Keeping one direction of a positive remainder for an octic potential in two dimensions

A particle in two dimensions has H = −∇² + V with V = r⁸/2 (ħ²/2m = 1). E₀ is its lowest energy with angular momentum ℓ = 3. Compare V with a solvable potential, then improve that bound by the Cauchy–Schwarz inequality.

Bounds are rounded outwards (lower ones down, upper ones up). Percentages come from the rounded numbers as printed.

Writing ψ = r³e^(3iθ)f(r) makes f a radial function in 8 dimensions, with ∇²f = f″ + 7f′/r and weight r⁷.

With the harmonic potential V₀ = 16r², H₀ has levels eₙ = 4(4n + 8). It has φ = e^(−2r²) at energy e₀ = 32 and a gap Δ = 16 above it. The remainder P = V − V₀ + 24 is nonnegative,
  V − V₀ + 24 = r⁸/2 − 16r² + 24 = (r² − 2)²(r⁴/2 + 2r² + 6) ≥ 0
and dropping it gives E₀ ≥ 32 − 24 = 8.

Keep instead P ≥ |Pφ⟩⟨Pφ|/⟨P⟩ and H₀ ≥ e₀ + Δ(1 − |φ⟩⟨φ|). Their sum exceeds e₀ by at least the lower eigenvalue δ of a 2 × 2 matrix on the span of φ and Pφ, with trace Δ + ⟨P²⟩/⟨P⟩ and determinant Δ⟨P⟩. Averaging over the normalized φ², ⟨rⁿ⁺²⟩/⟨rⁿ⟩ = (n + 8)/8, so ⟨r²⟩ = 1, ⟨r⁴⟩ = 5/4, ⟨r⁸⟩ = 105/32, ⟨r¹⁰⟩ = 105/16 and ⟨r¹⁶⟩ = 51975/512. Then
  ⟨P⟩ = ⟨r⁸/2 − 16r² + 24⟩ = 105/64 − 16 + 24 = 617/64
  ⟨P²⟩ = ⟨r¹⁶/4 − 16r¹⁰ + 24r⁸ + 256r⁴ − 768r² + 576⟩ = 51975/2048 − 105 + 315/4 + 320 − 768 + 576 = 260359/2048
  trace = 16 + (260359/2048)/(617/64) = 576263/19744 and determinant = 617/4
so E₀ ≥ 8 + δ = 8 + 576263/39488 − √((576263/39488)² − 617/4) > 14.93. From above, φ itself gives E₀ ≤ 8 + 617/64 = 1129/64 < 17.65.

Take f = (1 + 9r²/2)φ with φ = e^(−9r²/4), so that f′/φ = 9r/2 − 81r³/4. Averaging over the normalized φ², ⟨rⁿ⁺²⟩/⟨rⁿ⟩ = (n + 8)/9, so ⟨r²⟩ = 8/9, ⟨r⁴⟩ = 80/81, ⟨r⁶⟩ = 320/243, ⟨r⁸⟩ = 4480/2187, ⟨r¹⁰⟩ = 71680/19683 and ⟨r¹²⟩ = 143360/19683. Then
  norm = ⟨81r⁴/4 + 9r² + 1⟩ = 20 + 8 + 1 = 29
  kinetic = ⟨6561r⁶/16 − 729r⁴/4 + 81r²/4⟩ = 540 − 180 + 18 = 378
  potential = ⟨81r¹²/8 + 9r¹⁰/2 + r⁸/2⟩ = 17920/243 + 35840/2187 + 2240/2187 = 199360/2187
and E₀ ≤ (378 + 199360/2187)/29 < 16.18.

So 14.93 ≤ E₀ ≤ 16.18, a gap of 7.8% of the height above the bottom of the well. Numerically (uncertified) E₀ ≈ 15.984. On the same scale the lower bounds 8.00 and 14.93 miss it by 50% and 6.6%, and the upper bounds 17.65 and 16.18 by 10% and 1.2%. The projection recovers 87% of what dropping P lost.